The spinless Salpeter equation for two quarks of mass 0.5 GeV in the Debye-screened Cornell potential

In the continuum in three dimensions (ħ = c = 1, r in GeV⁻¹), H = 2√(p² + 0.25) + V(r), with V = −0.5e^(−0.1r)/r + 2(1 − e^(−0.1r)). Bound the lowest level E for ℓ = 0, 1 and 3. Gaps are relative to the binding energy below 3.

Bounds are rounded outwards (lower ones down, upper ones up). Gaps and other percentages come from the printed numbers.

Two local substitutes for the root give lower bounds. One is Herbst's inequality, which in the sector ℓ is |p| ≥ C/r with C = 2Γ(ℓ/2 + 1)²/Γ(ℓ/2 + ½)². It's applied after √(p² + 0.25) ≥ s|p| + 0.5√(1 − s²) for any s in [0, 1]. The other uses that the square root is operator monotone: for any φ(r), 0.25 + p² ≥ M = 0.25 + φ′ + (2ℓ + 2)φ/r − φ², so H ≥ V + 2√M if M ≥ 0. From above, the root lies below each tangent (0.25 + p² + μ²)/(2μ), which gives a Schrödinger operator, and Ritz's method can take it exactly in momentum space. All bounds are proved in interval arithmetic. Brackets show the gap to the best bound on the other side.

For ℓ = 0, where the binding energy is about 1.36 (uncertified):
- With C = 2/π and s = 0.67, V + 1.34C/r ≥ 0.559, with its minimum at r ≈ 1.4, and the mass adds about 0.742, so E ≥ 1.30 (25%).
- φ = 0.5/r gives M = 0.25/r² + 0.25 and E ≥ 1.15 (36%), tightest at r ≈ 1.0.
- φ = 0.21/r + 0.49r/√(4 + r²) gives M = 0.1659/r² + 0.25 + 1.2642/√(4 + r²) − 0.2401r²/(4 + r²) − 0.49r²/(4 + r²)^(3/2) and E ≥ 1.591 (3.9%), tightest at r ≈ 0.57 and 3.2.
- φ = 0.07/r + 0.5r/√(4 + r²) + 0.243e^(−r) gives M = 0.0651/r² + 0.25 + 1.43/√(4 + r²) − 0.25r²/(4 + r²) − 0.5r²/(4 + r²)^(3/2) + 0.45198e^(−r)/r − 0.243e^(−r) − 0.243r e^(−r)/√(4 + r²) − 0.059049e^(−2r) and E ≥ 1.610 (2.5%), tightest at r ≈ 0.53 and 2.7.
- The best φ solves a Klein–Gordon problem: a validated node count shows 0.25 + p² ≥ max(1.628 − V, 0)²/4, so E ≥ 1.628 (1.2%).
- The nonrelativistic tangent μ = 0.5 adds 1 to the level of p²/0.5 + V, at most 0.7346, so E ≤ 1.735 (7.9%).
- The tangent μ = 0.69 adds about 1.0523 to the level of p²/0.69 + V, at most 0.6311, so E ≤ 1.684 (4.1%).
- The radial function e^(−0.54r) has ⟨V⟩ = 1234453/5134475 ≈ 0.2404 and ⟨p²⟩ = 0.2916, so Jensen's inequality would put its kinetic term below 1.4719. Its momentum density, ∝ p²/(p² + 0.2916)⁴, gives about 1.4055, so E ≤ 1.646 (1.3%).
- Polynomials of 4, 6 and 8 terms times e^(−r) give E ≤ 1.64428, 1.64384 and 1.64377 (1.1 s).
So 1.628 ≤ E ≤ 1.64377, a gap of 1.2%. The last Ritz step gained 0.44% of that.

For ℓ = 1, where the binding energy is about 0.953 (uncertified):
- With C = π/2 and s = 0.68, V + 1.36C/r ≥ 1.1, with its minimum at r ≈ 3.4, and the mass adds about 0.7332, so E ≥ 1.833 (22%).
- φ = 1.5/r gives M = 2.25/r² + 0.25 and E ≥ 1.804 (25%), tightest at r ≈ 3.3.
- φ = 0.32/r + 0.1415r e^(−0.1r) gives M = 0.8576/r² + 0.25 + 0.61694e^(−0.1r) − 0.01415r e^(−0.1r) − 0.02002225r²e^(−0.2r) and E ≥ 2.034 (1.3%), tightest at r ≈ 2.8 and 7.6.
- φ = 0.09/r + 0.0576r e^(−0.1r) + 0.412r/(2 + r) gives M = 0.2619/r² + 0.25 + 0.277632e^(−0.1r) − 0.00576r e^(−0.1r) − 0.00331776r²e^(−0.2r) + 1.98584/(2 + r) − 0.0474624r²e^(−0.1r)/(2 + r) − 0.412r/(2 + r)² − 0.169744r²/(2 + r)² and E ≥ 2.0425 (0.45%), tightest at r ≈ 5.3.
- The best φ gives E ≥ 2.0432 (0.38%).
- The nonrelativistic tangent μ = 0.5 adds 1 to the level of p²/0.5 + V, at most 1.12925, so E ≤ 2.1293 (9.0%).
- The tangent μ = 0.7 adds about 1.05714 to the level of p²/0.7 + V, at most 1.01279, so E ≤ 2.0700 (2.8%).
- The radial function r e^(−0.53r) has ⟨V⟩ ≈ 0.63332 and ⟨p²⟩ = 0.2809, so Jensen's inequality would put its kinetic term below 1.45726. Its momentum density, ∝ p⁴/(p² + 0.2809)⁶, gives about 1.41781, so E ≤ 2.0512 (0.84%).
- Polynomials of 4, 6 and 8 terms times r e^(−0.8r) give E ≤ 2.046796, 2.046782 and 2.046781 (1.2 s).
So 2.0432 ≤ E ≤ 2.046781, a gap of 0.38%. The last Ritz step gained under 0.1% of that.

For ℓ = 3, where the binding energy is about 0.488 (uncertified):
- With C = 9π/8 and s = 0.72, V + 1.44C/r ≥ 1.6979, with its minimum at r ≈ 6.8, and the mass adds about 0.6940, so E ≥ 2.391 (25%).
- φ = 3.5/r gives M = 12.25/r² + 0.25 and E ≥ 2.384 (26%), tightest at r ≈ 6.7.
- φ = 0.14/r + 0.136r e^(−0.1r) gives M = 0.9604/r² + 0.25 + 1.18592e^(−0.1r) − 0.0136r e^(−0.1r) − 0.018496r²e^(−0.2r) and E ≥ 2.500 (2.5%), tightest at r ≈ 8.7.
- φ = 0.17/r + 0.0632r e^(−0.1r) + 0.43r/(5 + r) gives M = 1.1611/r² + 0.25 + 0.547312e^(−0.1r) − 0.00632r e^(−0.1r) − 0.00399424r²e^(−0.2r) + 3.7238/(5 + r) − 0.054352r²e^(−0.1r)/(5 + r) − 0.43r/(5 + r)² − 0.1849r²/(5 + r)² and E ≥ 2.5091 (0.60%), tightest at r ≈ 4.5 and 8.8.
- The best φ gives E ≥ 2.5106 (0.29%).
- The nonrelativistic tangent μ = 0.5 adds 1 to the level of p²/0.5 + V, at most 1.59783, so E ≤ 2.5979 (18%).
- The tangent μ = 0.72 adds about 1.06722 to the level of p²/0.72 + V, at most 1.46088, so E ≤ 2.5281 (3.6%).
- The radial function r³ e^(−0.54r) has ⟨V⟩ ≈ 1.06539 and ⟨p²⟩ = 0.2916, so Jensen's inequality would put its kinetic term below 1.47187. Its momentum density, ∝ p⁸/(p² + 0.2916)¹⁰, gives about 1.44860, so E ≤ 2.5140 (0.70%).
- Polynomials of 4, 6 and 8 terms times r³ e^(−0.8r) give E ≤ 2.512098, 2.512006 and 2.512005 (1.9 s).
So 2.5106 ≤ E ≤ 2.512005, a gap of 0.29%. The last Ritz step gained under 0.1% of that.

The step from ℓ = 0 to ℓ = 1 is therefore between 0.399 and 0.419 GeV.